Rydberg blockade on a 26-site patch of the square lattice, at detuning Δ = 6

26 atoms sit on a square grid of spacing 1 (dots are empty):
  .  .  1  2  3  4
  .  5  6  7  8  9
 10 11 12 13 14  .
 15 16 17 18 19  .
 20 21 22 23 24  .
 25 26  .  .  .  .
A radius of 1.2 blockades 40 pairs. No such pair may be doubly excited. In units of half the Rabi frequency, H = −Σ σˣᵢ − Δk on the allowed configurations, where k counts excited atoms and Δ = 6. Bound the lowest energy E₀.

Bounds, including those on Hψ/ψ, ⟨k⟩ and the cliques' levels, are rounded outwards (lower ones down, upper ones up). Widths come from the printed bounds.

Keeping the blockade only inside the cliques {1}, {2,7}, {3,4}, {5,6}, {8,9}, {10,15}, {11,16}, {12,13}, {14,19}, {17,18}, {20,21}, {22}, {23,24}, {25,26} enlarges the space, which can only lower the energy. Each clique is then a superatom whose drive grows as √size, with lowest level −(6 + √(36 + 4×2))/2 > −6.317 and −(6 + √(36 + 4×1))/2 > −6.163, so E₀ ≥ −12×6.317 − 2×6.163 = −88.13.

Off-diagonal elements are ≤ 0, so E₀ ≥ min Hψ/ψ for any ψ > 0 (Barta). The N(k) configurations with k excitations leave at most F(k) atoms free to be excited. Take ψ = 3.3ᵏ. Then Hψ/ψ (last column) is lowest for an excited set that leaves the most free:
k | N | F | −k/3.3 − 6k − 3.3F ≥
0 | 1 | 26 | −85.8
1 | 26 | 23 | −82.21
2 | 285 | 21 | −81.91
3 | 1732 | 19 | −81.61
4 | 6465 | 17 | −81.32
5 | 15,546 | 15 | −81.02
6 | 24,638 | 13 | −80.72
7 | 25,993 | 11 | −80.43
8 | 18,350 | 9 | −80.13
9 | 8760 | 8 | −83.13
10 | 2911 | 6 | −82.84
11 | 706 | 4 | −82.54
12 | 128 | 3 | −85.54
13 | 16 | 1 | −85.24
14 | 1 | 0 | −88.25
So this ψ gives E₀ ≥ −88.25. From above, ψ = 7.3ᵏ weights the rows by N×53.29ᵏ, mostly k = 12 (3.3%), k = 13 (22.2%) and k = 14 (74.1%). The unrounded weights give ⟨k⟩ ≥ 13.699, so E₀ ≤ −(6 + 2/7.3)⟨k⟩ ≤ −85.94.

Now let ψ be any function of k. Barta gives E₀ ≥ −86.62 if every ratio r(k) = ψ(k+1)/ψ(k) has F(k)r(k) ≤ 86.62 − 6k − k/r(k−1). Rounding each down:
  r(0) = 86.62/26 → 3.331
  r(1) = (86.62 − 6 − 1/3.331)/23 → 3.492
  r(2) = (86.62 − 12 − 2/3.492)/21 → 3.526
  r(3) = (86.62 − 18 − 3/3.526)/19 → 3.566
  r(4) = (86.62 − 24 − 4/3.566)/17 → 3.617
  r(5) = (86.62 − 30 − 5/3.617)/15 → 3.682
  r(6) = (86.62 − 36 − 6/3.682)/13 → 3.768
  r(7) = (86.62 − 42 − 7/3.768)/11 → 3.887
  r(8) = (86.62 − 48 − 8/3.887)/9 → 4.062
  r(9) = (86.62 − 54 − 9/4.062)/8 → 3.8
  r(10) = (86.62 − 60 − 10/3.8)/6 → 3.998
  r(11) = (86.62 − 66 − 11/3.998)/4 → 4.467
  r(12) = (86.62 − 72 − 12/4.467)/3 → 3.977
  r(13) = (86.62 − 78 − 13/3.977)/1 → 5.351
and finally 86.62 − 84 − 14/5.351 ≈ 0.0037 ≥ 0. This is a tridiagonal eigenproblem with squared off-diagonals (k+1)F(k) = 26, 46, 63, 76, 85, 90, 91, 88, 81, 80, 66, 48, 39, 14. Rayleigh's upper bound replaces F(k) by its mean (k+1)N(k+1)/N(k), giving 26, 2²×285/26 ≈ 43.8, 3²×1732/285 ≈ 54.7, 4²×6465/1732 ≈ 59.7, 5²×15546/6465 ≈ 60.1, 6²×24638/15546 ≈ 57.1, 7²×25993/24638 ≈ 51.7, 8²×18350/25993 ≈ 45.2, 9²×8760/18350 ≈ 38.7, 10²×2911/8760 ≈ 33.2, 11²×706/2911 ≈ 29.3, 12²×128/706 ≈ 26.1, 13²×16/128 ≈ 21.1, 14²×1/16 ≈ 12.3.

Or each excited atom brings its own factor:
atoms | neighbours | factor | true occupation ≈
1, 10 | 1: {2,6} | 5.48 | 0.97
4, 25 | 4: {3,9} | 0.82 | <0.0001
5 | 5: {6,11} | 5.48 | 0.97
9, 26 | 9: {4,8} | 5.48 | 0.97
24 | 24: {19,23} | 5.48 | 0.97
2, 15 | 2: {1,3,7} | 0.82 | <0.0001
3, 20 | 3: {2,4,8} | 5.48 | 0.97
14, 22 | 14: {8,13,19} | 5.48 | 0.97
19, 23 | 19: {14,18,24} | 0.82 | <0.0001
6, 11 | 6: {1,5,7,12} | 0.82 | <0.0001
7, 16 | 7: {2,6,8,13} | 5.48 | 0.97
8, 21 | 8: {3,7,9,14} | 0.82 | <0.0001
12 | 12: {6,11,13,17} | 5.48 | 0.97
13, 17 | 13: {7,12,14,18} | 0.82 | <0.0001
18 | 18: {13,17,19,23} | 5.48 | 0.97
Of the 105,558 configurations, none is worse than the first of these three:
  {2,4,6,8,11,13,15,17,19,21,23,25} excited, none free: −72 − 12/0.82 ≥ −86.635
  none excited, all free: −14×5.48 − 12×0.82 ≥ −86.560
  {1,3,5,7,9,10,12,14,16,18,20,22,24,26} excited, none free: −84 − 14/5.48 ≥ −86.555
So E₀ ≥ −86.635, against −88.25 with one factor.

Barta's and Rayleigh's bounds, each optimized separately, with parameters counted after symmetry and widths relative to the 2.272103 that driving provably gains below −84:
  ψ(k), from the two tridiagonal eigenvalues (14 parameters): [−86.6175, −85.9532], 29%
  a factor per excited atom (15 parameters, 1 s): [−86.5567, −86.2720], 13%
  × a function of k (28 parameters, 1 s): [−86.2899, −86.2720], 0.79%
  × a factor per free atom (43 parameters, 7 s): [−86.27222, −86.27210], 0.0053%
  × pair factors at distance 2 in the blockade graph (72 parameters, 19 s): [−86.272133, −86.272103], 0.0013%
  eigenvector (all 105,558 configurations, 0.5 s): [−86.272104, −86.272103]

Eigenvectors also give E₀ ≥ −82.8656 at Δ = 5.75 and −89.6856 at 6.25. By concavity in Δ, the ground state's ⟨k⟩ lies between 4(86.272103 − 82.8656) = 13.626012 and 4(89.6856 − 86.272103) = 13.653988. So a measurement finds the one maximum independent set with probability ≥ ⟨k⟩ − 13 ≥ 0.626012 (numerically 0.69).